Blume–Emery–Griffiths model on the hexagonal lattice of chains, with J₁, J₂, J₃, K₁, h and D

The infinite hexagonal lattice of chains consists of the integer points (x, y, z), with metric R² = 3x² + 3xy + 3y² + 2z². Each site has a spin S = 0 or ±1, and H = Σ J SᵢSⱼ + Σ K Sᵢ²Sⱼ² + Σ D Sᵢ² − Σ h Sᵢ, counting each pair once, with couplings labelled by symmetry class.

class | R² | example | pairs per site
1 | 2 | (0,0,0) to (0,0,1) | 1
2 | 3 | (0,0,0) to (1,0,0) | 3
3 | 5 | (0,0,0) to (1,0,1) | 6

Bound the ground-state energy per site, E₀, for (J₁, J₂, J₃, K₁, h, D) = (6, 1, −2, −6, 7, 13), (10, 6, 1, 2, 20, −2), (3, 2, 1, −2, 22, 3) and (20, 15, 15, 21, 94, −5).

With spatial averages M = ⟨S⟩, Q = ⟨S²⟩, C = ⟨SᵢSⱼ⟩ and X = ⟨Sᵢ²Sⱼ²⟩, the energy per site is E = J₁C₁ + 3J₂C₂ + 6J₃C₃ + K₁X₁ − hM + DQ. An inequality that holds in every state of a small cluster can be averaged over all the cluster's symmetry images. That makes it a linear constraint on these moments in any configuration, periodic or not. Below, a, b, c, … are the values on a cluster's sites, in order, and brackets give the classes of their pairs. Each step adds a constraint that the last optimum violates, and minimizes E again. The steps were picked from a wider search, with the final certificate known.

For (6, 1, −2, −6, 7, 13), E = −7M + 13Q + 6C₁ + 3C₂ − 12C₃ − 6X₁. Term by term, E ≥ −34 at the moments (M, Q, C₁, C₂, C₃, X₁) = (1, 0, −1, −1, 1, 1).
On the site a (0,0,0), the integer N = a has ⟨N⟩ = M and ⟨N²⟩ = Q, so N(N−1) ≥ 0 gives L₁ = −M + Q ≥ 0. It was −1 at the last optimum; now linear programming gives E ≥ −27 at (0, 0, −1, −1, 1, 1).
On (0,0,0), (0,0,1) [in class 1], (a+b)(a+b+1) ≥ 0 gives L₂ = M + Q + C₁ ≥ 0. It was −1; now E ≥ −24 at (1/2, 1/2, −1, −1, 1, 1).
On the sites of L₂, −a − b + a² + b² + ab − a²b² ≥ 0 in all 3² states, so L₃ = −2M + 2Q + C₁ − X₁ ≥ 0. It was −2; now E ≥ −50/3 at (−1/3, 0, 1/3, −1, 1, 1).
On the sites of L₂, a² + b² − 2a²b² ≥ 0 in all 3² states, so L₄ = Q − X₁ ≥ 0. It was −1; now E ≥ −15 at (0, 0, 0, −1, 1, 0).
On the triangle a (0,0,0), b (0,1,0), c (1,0,1) [ab in class 2; ac, bc in 3], (a+b−c)(a+b−c−1) ≥ 0 gives L₅ = −M + 3Q + 2C₂ − 4C₃ ≥ 0. It was −6; now E ≥ −19/2 at (0, 1, −1, 1/2, 1, 1).
On (0,0,0), (1,0,0), (0,0,1) [ac in 1; ab in 2; bc in 3], a² + c² − ab + ac − bc − a²c² ≥ 0 in all 3³ states, so L₆ = 2Q + C₁ − C₂ − C₃ − X₁ ≥ 0. It was −3/2; now E ≥ −13/2 at (0, 1, −1, −1/2, 1/2, 1).
On the sites of L₅, ab − ac − bc ≥ −1 in all 3³ states, so L₇ = 1 + C₂ − 2C₃ ≥ 0. It was −1/2; now E ≥ −13/3 at (0, 2/3, −2/3, −1/3, 1/3, 2/3).
The certificate is E + 13/3 = (4/9)L₂ + (32/9)L₃ + (4/9)L₄ + (1/3)L₅ + 2L₆ + (13/3)L₇, in which no term is negative. From above, a search of periodic cells suggests S = −1 where 2x − 2y + 3z ≡ 0, 1 mod 6; S = +1 for 3, 4; otherwise S = 0 (6-site cell). Per cell SᵢSⱼ sums to −4 over 6, −6 over 18 and 12 over 36 pairs, which matches the optimum, so E₀ = −13/3.
Relative to the ordering energy (a uniformly random configuration’s energy minus this one’s), 6 + 13/3 = 31/3, the gap went 287%, 219%, 190%, 119%, 103%, 50%, 21%, 0, and dropping one constraint reopens it to 2.6% (L₂), 65% (L₃), 1.6% (L₄), 6.5% (L₅), 39% (L₆) or 21% (L₇). For general couplings the multipliers are (5J₁ + 12J₂ + 12J₃ + K₁ − 3h + D)/9 on L₂, (4J₁ + 6J₂ + 6J₃ − K₁ + 3h − D)/9 on L₃, (12J₂ + 12J₃ + D − 4J₁ − 8K₁ − 3h)/9 on L₄, (K₁ + D − J₁)/3 on L₅, −2J₂ − 2J₃ on L₆ and (2J₁ + 3J₂ − 6J₃ − 2K₁ − 2D)/3 on L₇. Varying h alone, the proof holds for −11/3 ≤ h ≤ 25/3. Above 25/3 the structure is beaten by S = +1 everywhere, with moments (1, 1, 1, 1, 1, 1).

For (10, 6, 1, 2, 20, −2), E = −20M − 2Q + 10C₁ + 18C₂ + 6C₃ + 2X₁. With L₁ to L₇, E ≥ −46 at (1, 1, 0, −1, −1, 0).
On (0,0,0), (1,0,0) [in class 2], (a+b)(a+b−1) ≥ 0 gives L₈ = −M + Q + C₂ ≥ 0. It was −1; now E ≥ −37 at (1/2, 1, −1, −1/2, −1, 0).
On the sites of L₂, (a+b)(a+b−1) ≥ 0 gives L₉ = −M + Q + C₁ ≥ 0. It was −1/2; now E ≥ −36 at (0, 1, −1, −1, −1, 0).
On the sites of L₂, −a² − b² + a²b² ≥ −1 in all 3² states, so L₁₀ = 1 − 2Q + X₁ ≥ 0. It was −1; now E ≥ −34 at (0, 1, −1, −1, −1, 1).
On the sites of L₆, (a+b+c)(a+b+c−1) ≥ 0 gives L₁₁ = −3M + 3Q + 2C₁ + 2C₂ + 2C₃ ≥ 0. It was −3; now E ≥ −23 at (0, 1, −1/2, −1, 0, 1).
On (0,0,0), (1,0,0), (0,1,0) [all pairs in class 2], (a+b+c)(a+b+c−1) ≥ 0 gives L₁₂ = −M + Q + 2C₂ ≥ 0. It was −1; now E ≥ −19 at (0, 1, −1, −1/2, 0, 1).
On the sites of L₆, (2a+b+2c)(2a+b+2c−1) ≥ 0 gives L₁₃ = −5M + 9Q + 8C₁ + 4C₂ + 4C₃ ≥ 0. It was −1; now E ≥ −56/3 at (1/9, 1, −7/9, −4/9, −1/9, 1).
On the sites of L₁₂, ab + ac + bc ≥ −1 in all 3³ states, so L₁₄ = 1 + 3C₂ ≥ 0. It was −1/3; now E ≥ −18 at (1/3, 1, −1/3, −1/3, −1/3, 1).
On the rectangle a (0,0,0), b (1,0,0), c (0,0,1), d (1,0,1), add these lines, whose means follow the arrows:
  −(a + b + c + d) → −4M
  a² + b² + c² + d² → 4Q
  ac + bd → 2C₁
  ab + cd → 2C₂
  ad + bc → 2C₃
  −(a²c² + b²d²) → −2X₁
Over 3⁴ states the least sum is 0, so L₁₅ = −2M + 2Q + C₁ + C₂ + C₃ − X₁ ≥ 0. It was −2/3; now E ≥ −43/3 at (1/6, 5/6, −2/3, −1/3, 1/3, 2/3).
The certificate is E + 43/3 = 3L₃ + L₉ + 11L₁₀ + L₁₂ + (10/3)L₁₄ + 6L₁₅. Take S = 0 where 2x − 2y + 3z ≡ 0 mod 6; S = −1 for 1, 2; otherwise S = +1 (6-site cell). Per cell SᵢSⱼ sums to −4 over 6, −6 over 18 and 12 over 36 pairs, which matches the optimum, so E₀ = −43/3.
Relative to the ordering energy, −4/9 + 43/3 = 125/9, the gap went 228%, 163%, 156%, 142%, 62%, 34%, 31%, 26%, 0, and dropping one constraint reopens it to 0.96% (L₉), 55% (L₁₀), 1.2% (L₁₂), 7.2% (L₁₄) or 26% (L₁₅). Dropping just L₃ costs nothing. The simpler choice of S = −1 where y + z ≡ 0 mod 2; otherwise S = +1 (2-site cell) has moments (0, 1, −1, −1/3, 1/3, 1), so the certificate's nonzero term is L₁₂ = 1/3, and it lies 1/3 above the lower bound.

For (3, 2, 1, −2, 22, 3), E = −22M + 3Q + 3C₁ + 6C₂ + 6C₃ − 2X₁. With L₁ to L₁₅, E ≥ −18 at (1, 1, 1, 0, 0, 1).
On the sites of L₈, (a+b−1)(a+b−2) ≥ 0 gives L₁₆ = 1 − 3M + Q + C₂ ≥ 0. It was −1, but (1, 1, 1, 1, −1, 1) still reaches −18.
On (0,0,0), (1,0,1) [in class 3], (a+b)(a+b−1) ≥ 0 gives L₁₇ = −M + Q + C₃ ≥ 0. It was −1; now E ≥ −14 at (3/4, 1, 1/2, 1/4, −1/4, 1).
On the sites of L₁₇, −a − b + ab ≥ −1 in all 3² states, so L₁₈ = 1 − 2M + C₃ ≥ 0. It was −3/4; now E ≥ −58/5 at (3/5, 1, 1/5, −1/5, 1/5, 1).
On a (0,0,0), b (1,0,0), c (0,1,0), d (0,0,1), e (1,0,1), f (0,1,1) [ad, be, cf in 1; ab, ac, bc, de, df, ef in 2; ae, af, bd, bf, cd, ce in 3], N = a+b+c+d+e+f has ⟨N⟩ = 6M and ⟨N²⟩ = 6Q + 6C₁ + 12C₂ + 12C₃, so (N−3)(N−4) ≥ 0 gives L₁₉ = 2 − 7M + Q + C₁ + 2C₂ + 2C₃ ≥ 0. It was −1; now E ≥ −44/5 at (4/5, 1, 3/5, 2/5, 3/5, 1).
On the sites of L₈, −a − b + ab ≥ −1 in all 3² states, so L₂₀ = 1 − 2M + C₂ ≥ 0. It was −1/5; now E ≥ −26/3 at (2/3, 1, 1/3, 1/3, 1/3, 1).
The certificate is E + 26/3 = (1/3)L₃ + (2/3)L₁₈ + (8/3)L₁₉ + (2/3)L₂₀ + (1/3)(1 − Q) + (5/3)(1 − X₁). Take S = −1 where 2x − 2y + 3z ≡ 0 mod 6; otherwise S = +1 (6-site cell). Per cell SᵢSⱼ sums to 2 over 6, 6 over 18 and 12 over 36 pairs, which matches the optimum, so E₀ = −26/3.
Relative to the ordering energy, 10/9 + 26/3 = 88/9, the gap went 95%, 95%, 55%, 30%, 1.4%, 0, and dropping one constraint reopens it to 1.4% (L₃), 3.4% (L₁₈), 14% (L₁₉) or 1.4% (L₂₀). As C₂ = 1/3 − (2/3)L₃ − (4/3)L₁₈ + (2/3)L₁₉ − (1/3)L₂₀ − (2/3)(1 − Q) + (2/3)(1 − X₁), any configuration within ε of E₀ has 1/3 − 2ε ≤ C₂ ≤ 1/3 + (2/5)ε.

For (20, 15, 15, 21, 94, −5), E = −94M − 5Q + 20C₁ + 45C₂ + 90C₃ + 21X₁. With L₁ to L₂₀, E ≥ −247/3 at (0, 1, 1/3, −1/3, −1, 1).
On the sites of L₅, −a − b − 2c + 2c² + ab + 2ac + 2bc ≥ −1 in all 3³ states, so L₂₁ = 1 − 4M + 2Q + C₂ + 4C₃ ≥ 0. It was −4/3; now E ≥ −197/3 at (−2/5, 13/15, −7/15, −1/3, −1, 11/15).
On the tetrahedron a (0,0,0), b (0,1,0), c (0,0,1), d (1,0,1) [ac in 1; ab, cd in 2; ad, bc, bd in 3], N = a+b+c+d has ⟨N⟩ = 4M and ⟨N²⟩ = 4Q + 2C₁ + 4C₂ + 6C₃, so N(N−1) ≥ 0 gives L₂₂ = −2M + 2Q + C₁ + 2C₂ + 3C₃ ≥ 0. It was −8/5; now E ≥ −53 at (2/7, 1, 1/7, −1/7, −3/7, 1).
On the tetrahedron a (0,0,0), b (0,1,0), c (0,0,1), d (1,0,1), add:
  −(a + b + c + d) → −4M
  a² + c² → 2Q
  ac → C₁
  ab + cd → 2C₂
  ad + bc + bd → 3C₃
  −a²c² → −X₁
Over 3⁴ states the least sum is −1, so L₂₃ = 1 − 4M + 2Q + C₁ + 2C₂ + 3C₃ − X₁ ≥ 0. It was −4/7; now E ≥ −148/3 at (1/3, 2/3, −1/3, 1/3, −1/3, 1/3).
On the sites of L₁₉, N = a+b+c+d+e+f has ⟨N⟩ = 6M and ⟨N²⟩ = 6Q + 6C₁ + 12C₂ + 12C₃, so (N−1)(N−2) ≥ 0 gives L₂₄ = 1 − 9M + 3Q + 3C₁ + 6C₂ + 6C₃ ≥ 0. It was −1; now E ≥ −295/6 at (1/6, 5/6, −2/3, 2/3, −2/3, 2/3).
The certificate is E + 295/6 = (21/10)L₃ + (629/20)L₁₀ + (46/5)L₂₁ + (181/20)L₂₂ + (167/20)L₂₃ + (1/6)L₂₄. Take S = 0 where 2x − 2y + 3z ≡ 0 mod 6; S = −1 for 2, 4; otherwise S = +1 (6-site cell). Per cell SᵢSⱼ sums to −4 over 6, 12 over 18 and −24 over 36 pairs, which matches the optimum, so E₀ = −295/6.
Relative to the ordering energy, 6 + 295/6 = 331/6, the gap went 60%, 30%, 6.9%, 0.30%, 0, and dropping one constraint reopens it to 41% (L₁₀), 8.8% (L₂₁), 8.1% (L₂₂), 2.5% (L₂₃) or 0.30% (L₂₄). Dropping just L₃ costs nothing. The simpler choice of S = −1 where z ≡ 0 mod 2; otherwise S = +1 (2-site cell) has moments (0, 1, −1, 1, −1, 1), so the certificate's nonzero term is L₂₄ = 1, and it lies (1/6)·1 = 1/6 above the lower bound.

The searches whose results were kept took 0.8 s.